Ground-state phase diagram of the hard-core lattice gas on the triangular lattice

The infinite triangular lattice consists of the integer points (x, y), with metric R² = x² + xy + y². Each site has an occupation n = 0 or 1, and H = Σ V nᵢnⱼ − Σ μ nᵢ, counting each pair once, with couplings labelled by symmetry class. No two particles may form a pair of class 1, 2, 3, 4, 5 or 6.

class | R² | example | pairs per site
1 | 1 | (0,0) to (1,0) | 3
2 | 3 | (0,0) to (1,1) | 3
3 | 4 | (0,0) to (2,0) | 3
4 | 7 | (0,0) to (2,1) | 6
5 | 9 | (0,0) to (3,0) | 3
6 | 12 | (0,0) to (2,2) | 3
7 | 13 | (0,0) to (3,1) | 6
8 | 16 | (−3,0) to (1,0) | 3
10 | 21 | (−3,0) to (1,1) | 6

Bound the ground-state energy per site, E₀, for all real V₇, V₈, V₁₀ and μ.

With spatial averages θ = ⟨n⟩ and P = ⟨nᵢnⱼ⟩, the energy per site is E = −μθ + 6V₇P₇ + 3V₈P₈ + 6V₁₀P₁₀. An inequality that holds in every state of a small cluster can be averaged over all the cluster's symmetry images. That makes it a linear constraint on these moments in any configuration, periodic or not. Below, a, b, c, … are the values on a cluster's sites, in order, and brackets give the classes of their pairs.

On the 6-site cluster a (0,0), b (1,0), c (0,1), d (4,1), e (−1,2), f (0,2) [ab, ac, ae, af, bc, be, bf, ce, cf, ef excluded; bd, df in class 7; cd in 8; ad, de in 10], L₁ = ⟨d(1−a)(1−b)(1−c)(1−e)(1−f)⟩ = θ − 2P₇ − P₈ − 2P₁₀ ≥ 0.
On the 19-site cluster a (1,−1), b (2,−1), c (3,−1), d (0,0), e (1,0), f (2,0), g (3,0), k (−1,1), l (0,1), m (1,1), o (2,1), p (3,1), r (−1,2), s (0,2), t (1,2), u (2,2), v (−1,3), w (0,3), β (1,3) [156 pairs excluded; au, aw, bv, bβ, cr, cw, dp, dβ, gk, gv, ku, pr in 7; aβ, cv, kp in 8], the integer N = a+b+c+d+e+f+g+k+l+m+o+p+r+s+t+u+v+w+β has ⟨N⟩ = 19θ and ⟨N²⟩ = 19θ + 24P₇ + 6P₈, so (N−1)(N−2) ≥ 0 gives L₂ = 1 − 19θ + 12P₇ + 3P₈ ≥ 0.
On a (2,−2), b (3,−2), c (0,−1), d (1,−1), e (2,−1), f (3,−1), g (−1,0), k (0,0), l (1,0), m (2,0), o (3,0), p (−1,1), r (0,1), s (1,1), t (2,1), u (3,1), v (−1,2), w (0,2), β (1,2), γ (2,2), ζ (−1,3), η (0,3), κ (1,3), add these lines, whose means follow the arrows:
  3κ − (a + b + c + d + e + f + g + k + l + m + o + p + r + s + t + u + v + w + β + γ + ζ + η) → −19θ
  au + av + aβ + bp + bw + bγ + co + cβ + cζ + dγ + dη + eζ + fg + fv + fη + gt + gη + ku + op + oζ + pγ + uv − 3(eκ + kκ) → 16P₇
  aγ + bv + cη + fζ + go + pu − 3dκ → 3P₈
  bζ + gu − 3(aκ + cκ) → −4P₁₀
  aζ + aη + bη + cu + cγ + gγ − 3(bκ + gκ) → 0, in a further class 9, with R² = 19
Over 71 allowed states the least sum is −1, so L₃ = 1 − 19θ + 16P₇ + 3P₈ − 4P₁₀ ≥ 0.
On a (2,−2), b (0,−1), c (1,−1), d (2,−1), e (3,−1), f (−1,0), g (0,0), k (1,0), l (2,0), m (3,0), o (−2,1), p (−1,1), r (0,1), s (1,1), t (2,1), u (3,1), v (−2,2), w (−1,2), β (0,2), γ (1,2), ζ (2,2), η (−2,3), κ (−1,3), ξ (0,3), π (1,3), add:
  o + u − 2(a + c + d + f + g + k + l + m + p + r + s + t + v + w + β + γ + ζ + κ + ξ) → −36θ
  2(aw + aγ + cζ + cξ + dv + dκ + ft + fξ + mp + mκ + pζ + tv) − (gu + lo + oγ + uw) → 20P₇
  2(av + aζ + fm + vζ) − (ot + pu) → 6P₈
  −(fu + mo + oζ + uv) − 2(bπ + eη) → −8P₁₀
  2(aκ + aξ + fζ + mv) − (oπ + uη) − 3(bu + eo) → 0, in class 9
Over 101 allowed states the least sum is −2, so L₄ = 1 − 18θ + 10P₇ + 3P₈ − 4P₁₀ ≥ 0.
On a (2,−2), b (3,−2), c (0,−1), d (1,−1), e (2,−1), f (3,−1), g (4,−1), k (−1,0), l (0,0), m (1,0), o (2,0), p (3,0), r (−1,1), s (0,1), t (1,1), u (2,1), v (3,1), w (−2,2), β (−1,2), γ (0,2), ζ (1,2), η (2,2), κ (−1,3), ξ (0,3), π (1,3), add:
  4π − (g + w) − 2(a + c + d + e + f + l + m + o + p + r + s + t + u + β + γ + ζ + η + ξ) → −34θ
  2(aβ + aζ + cp + cζ + dη + dξ + fβ + fξ + pr + rη) + ew + gl + gγ + uw − 4(eπ + lπ) → 16P₇
  2(aw + aη + cg + cξ + gξ + wη) − 4dπ → 8P₈
  −(bw + gk + gκ + vw) − 2(bκ + kv) − 4(aπ + cπ) → −16P₁₀
  2(aξ + cη) + fw + gr + gβ + pw − 4(bπ + kπ) → 0, in class 9
Over 105 allowed states the least sum is −2, so L₅ = 1 − 17θ + 8P₇ + 4P₈ − 8P₁₀ ≥ 0.
On the sites of L₄, add:
  3(o + u) − 2(a + b + c + d + e + f + g + k + l + m + p + r + s + t + v + w + β + γ + ζ + κ + ξ) → −36θ
  2(aw + aγ + bm + bγ + bκ + cζ + cξ + dv + dκ + ef + ew + eξ + ft + fξ + mp + mκ + pζ + tv) − 3(gu + lo + oγ + uw) → 24P₇
  2(av + aζ + bξ + eκ + fm + vζ) − 3(ot + pu) → 6P₈
  −3(fu + mo + oζ + uv) → −12P₁₀
  2(aκ + aξ + bζ + ev + fζ + mv) − 3(bu + eo + oπ + uη) → 0, in class 9
Over 101 allowed states the least sum is −2, so L₆ = 1 − 18θ + 12P₇ + 3P₈ − 6P₁₀ ≥ 0.

These, with the obvious P₇ ≥ 0, P₈ ≥ 0 and P₁₀ ≥ 0, enclose a polytope with 8 vertices. As E is linear, its least value at a vertex bounds E₀ from below.

vertex | k with Lₖ = 0 | θ | P₇ | P₈ | P₁₀ | E
I | 1 | 0 | 0 | 0 | 0 | 0
II | 1, 2, 4, 5 | 1/13 | 1/26 | 0 | 0 | (3V₇ − μ)/13
III | 1, 2, 3, 4, 6 | 1/16 | 1/96 | 1/48 | 1/96 | (V₇ + V₈ + V₁₀ − μ)/16
IV | 1, 2, 3 | 1/16 | 0 | 1/16 | 0 | (3V₈ − μ)/16
V | 2, 3, 4, 5, 6 | 1/17 | 1/102 | 0 | 1/102 | (V₇ + V₁₀ − μ)/17
VI | 2, 3 | 1/19 | 0 | 0 | 0 | −μ/19
VII | 1, 3, 5, 6 | 1/21 | 0 | 0 | 1/42 | (3V₁₀ − μ)/21
VIII | 1, 4, 5, 6 | 5/81 | 1/81 | 1/81 | 1/81 | (6V₇ + 3V₈ + 6V₁₀ − 5μ)/81

Periodic structures realize these:
I: the empty lattice.
II: particles only where 3x − y ≡ 0 mod 13 (13-site √13×√13 cell).
III: particles only where 3x − y ≡ 0 mod 16 (16-site cell).
IV: particles only at (0,0), with periods (4,0), (0,4) (16-site 4×4 cell).
V: particles only where 3x − y ≡ 0 mod 17 (17-site cell).
VI: particles only where 2x − 3y ≡ 0 mod 19 (19-site √19×√19 cell).
VII: particles only where 4x − y ≡ 0 mod 21 (21-site √21×√21 cell).

No structure was found for VIII, so the bounds do not meet everywhere. At μ = 156, V₇ = 14, V₈ = 9, V₁₀ = −10, for example, VIII and V give −9 ≤ E₀ ≤ −152/17, a gap of 0.66% of the range of the realized vertices' energies, −152/17 to 0. A realized vertex is a ground state wherever no adjacent vertex (in brackets) is lower, for example:
V: 38V₇ ≥ 13V₁₀ + 4μ (II), V₇ + 17V₈ + V₁₀ ≥ μ (III), 2μ ≥ 19V₇ + 19V₁₀ (VI), 30V₁₀ + 4μ ≥ 21V₇ (VII), 21V₇ + 51V₈ + 21V₁₀ ≥ 4μ (VIII).
VI: μ ≥ 0 (I), 19V₇ ≥ 2μ (II), 19V₈ ≥ μ (IV), 19V₇ + 19V₁₀ ≥ 2μ (V), 57V₁₀ + 2μ ≥ 0 (VII).
VII: μ ≥ 3V₁₀ (I), 63V₇ ≥ 39V₁₀ + 8μ (II), 21V₇ + 21V₈ ≥ 27V₁₀ + 5μ (III), 63V₈ ≥ 48V₁₀ + 5μ (IV), 21V₇ ≥ 30V₁₀ + 4μ (V), 57V₁₀ + 2μ ≤ 0 (VI), 42V₇ + 21V₈ ≥ 39V₁₀ + 8μ (VIII).

The last table starts from the box in which each moment has its own range, and admits the Lₖ by cluster size. It counts the region's vertices and those that a structure realizes. The searches whose results were kept took 0.5 s, with candidate clusters and inequalities already listed.

inequalities | vertices | realized | relative volume
none | 16 | 1 | 7540000
up to 6 sites | 5 | 1 | 78600
up to 19 sites | 5 | 4 | 1.05
up to 23 sites | 6 | 5 | 1.01
up to 25 sites | 8 | 7 | 1.00